Grand potential of free fermions on a three-dimensional net with coordination 3, 4 and 5 at T = 1/2

The infinite net has sites A, B, C and D in each cell (r₁,r₂,r₃). The bonds are A–B, A–B(1,0,0), A–D, A–D(0,0,−1), B–C, C–D, C–D(−1,0,0), C–D(0,1,0) and their translates, where a bare letter means cell 0. Spinless fermions hop with the one-particle matrix h, whose elements are −1 on every bond, with site energies 2 on A and 0 on B, C, D measured from the chemical potential. With Boltzmann's constant 1, bound W = 1/4 − T ln 2 − Ω, where Ω is the grand potential per site.

Bounds are rounded outwards (lower ones down, upper ones up), and the gaps between them come from the printed numbers.

Over h's eigenvalues ε, Ω = ⟨ε⟩/2 − T⟨ln 2cosh(ε/2T)⟩. So W is the mean of g(x) = (1/2) ln cosh(√x) over the spectrum of x = h². As a sum of T ln(1 + x/ν²) over Matsubara frequencies ν, g has derivatives of alternating sign. The absolute entries of h map the site weights (5, 3, 3, 4) to (24, 13, 15, 19), at most 5 times as much, so x ≤ 25.

Summing the squares in a row of hᵏ gives the diagonal of h²ᵏ.
At A, h²: 2² + 4×1² = 8; h⁴: 8² + 6×2² + 8×1² = 96; h⁶: 24² + 14² + 12² + 2×11² + 6×4² + 2×3² + 10×2² + 14×1² = 1326; h⁸: 96² + 38² + 34² + 2×32² + 2×30² + 4×25² + 3×17² + 15² + 2×8² + 4×6² + 17×4² + 6×3² + 19×2² + 18×1² = 19948.
At B, h²: 3×1² = 3; h⁴: 3² + 4×2² + 5×1² = 30; h⁶: 2×11² + 8² + 4² + 2×3² + 11×2² + 12×1² = 396; h⁸: 2×32² + 30² + 2×26² + 2×16² + 2×15² + 12² + 8² + 2×6² + 14×4² + 3² + 23×2² + 15×1² = 5882.
At C, h²: 4×1² = 4; h⁴: 4² + 2×2² + 10×1² = 34; h⁶: 2×9² + 2×8² + 2×4² + 2×3² + 12×2² + 16×1² = 404; h⁸: 34² + 2×30² + 3×17² + 3×15² + 4×13² + 8² + 2×6² + 2×5² + 11×4² + 2×3² + 31×2² + 20×1² = 5698.
At D, h²: 5×1² = 5; h⁴: 5² + 4×2² + 11×1² = 52; h⁶: 14² + 12² + 2×9² + 8² + 4² + 2×3² + 15×2² + 18×1² = 678; h⁸: 52² + 38² + 34² + 2×26² + 2×18² + 2×17² + 2×16² + 4×14² + 12² + 2×8² + 4×6² + 16×4² + 5×3² + 27×2² + 17×1² = 10020.

For k = 0, 1, …, the moments mₖ = ⟨xᵏ⟩ begin 1, 5, 53, 701, 10387, 165805, 2793893, 49059099. The means of (25 − x)xᵏ begin 20, 72, 624, 7138, 93870, 1351232.

A Gauss, Radau or Lobatto rule replaces the spectrum by a few weighted nodes with the same moments up to order K, fixing none, one or both ends of x's range as nodes. The others are the roots of a polynomial that is orthogonal under the weight which vanishes at those ends. The rule integrates a Hermite interpolant of g, whose remainder has one sign, so rules with a node at 0 give lower bounds and the others upper bounds.
K = 1: Lobatto gives (4/5) g(0) + (1/5) g(25), so W ≥ 0.430.
   Gauss gives g(5), so W ≤ 0.778.
K = 2: Radau gives (28/53) g(0) + (25/53) g(53/5), so W ≥ 0.604.
   Radau gives (100/107) g(18/5) + (7/107) g(25) ≈ 0.573 + 0.141, so W ≤ 0.714.
K = 3: Lobatto gives (152/325) g(0) + (324/637) g(26/3) + (29/1225) g(25) ≈ 0 + 0.573 + 0.051, so W ≥ 0.624.
   Gauss, from the roots of 7x² − 109x + 174, gives 0.7329 g(1.806) + 0.2671 g(13.77) ≈ 0.263 + 0.403, so W ≤ 0.666.
K = 4: Radau, from the roots of 348x² − 7391x + 29555, gives 0.3737 g(0) + 0.4696 g(5.343) + 0.1567 g(15.90) ≈ 0 + 0.382 + 0.258, so W ≥ 0.640.
   Radau, from the roots of 912x² − 12229x + 15570, gives 0.67357 g(1.4245) + 0.31656 g(11.984) + 0.009866 g(25) ≈ 0.1981 + 0.4384 + 0.0212, so W ≤ 0.658.
K = 5: Lobatto, from the roots of 31140x² − 576132x + 1905959, gives 0.3372 g(0) + 0.45112 g(4.3142) + 0.20691 g(14.187) + 0.004732 g(25) ≈ 0 + 0.31567 + 0.31802 + 0.01019, so W ≥ 0.6438.
   Gauss, from the roots of 5522x³ − 150426x² + 985119x − 823939, gives 0.5812 g(0.9769) + 0.3296 g(8.692) + 0.08921 g(17.57) ≈ 0.1235 + 0.3721 + 0.1561, so W ≤ 0.6517.
K = 6: Radau, from the roots of 823939x³ − 26898897x² + 241581823x − 501192843, gives 0.2820 g(0) + 0.41208 g(2.9640) + 0.251117 g(10.9629) + 0.05479 g(18.72) ≈ 0 + 0.21839 + 0.32886 + 0.09954, so W ≥ 0.6467.
   Radau, from the roots of 8034518x³ − 195526014x² + 1120329626x − 800294491, gives 0.5444 g(0.8306) + 0.3248 g(7.486) + 0.12851 g(16.020) + 0.002314 g(25) ≈ 0.1002 + 0.3324 + 0.2127 + 0.0050, so W ≤ 0.6503.

Gaps are relative to the last row's midpoint, W ≈ 0.648, and some odd K are skipped.
K | W ≥ | W ≤ | gap/W
6 | 0.6467 | 0.6503 | 0.56%
7 | 0.6474 | 0.6491 | 0.26%
8 | 0.64799 | 0.64875 | 0.12%
10 | 0.64826 | 0.64844 | 0.028%
12 | 0.648318 | 0.648358 | 0.0062%
14 | 0.6483320 | 0.6483414 | 0.0015%
These rules and 14 exact moments took 0.4 s. The high-temperature series begins 5/4 − 53/24 + 701/90 − 176579/5040 ≈ −28.20, with growing terms. Over a range of T, K = 8 gives:
T | W ≥ | W ≤
2 | 0.283975 | 0.283976
1 | 0.468831 | 0.468837
1/2 | 0.64799 | 0.64875
1/4 | 0.7706 | 0.7793
1/8 | 0.837 | 0.861

Now reverse the hopping's sign on the bond C–D and its translates.
At A, h²: 2² + 4×1² = 8; h⁴: 8² + 5×2² + 8×1² = 92; h⁶: 24² + 2×12² + 11² + 9² + 5×4² + 6×2² + 16×1² = 1186.
At B, h²: 3×1² = 3; h⁴: 3² + 3×2² + 5×1² = 26; h⁶: 11² + 9² + 6² + 4² + 8×2² + 14×1² = 300.
At C, h²: 4×1² = 4; h⁴: 4² + 2² + 10×1² = 30; h⁶: 9² + 8² + 7² + 6² + 4² + 9×2² + 18×1² = 300.
At D, h²: 5×1² = 5; h⁴: 5² + 3×2² + 11×1² = 48; h⁶: 2×12² + 9² + 8² + 7² + 4² + 11×2² + 20×1² = 562.
The moments become 1, 5, 49, 587, 7707, 106645, …, first differing at m₂. With the same K for both models, it takes K = 5 to prove that this lowers Ω, by W ≥ 0.6589 against the old bound, W ≤ 0.6517.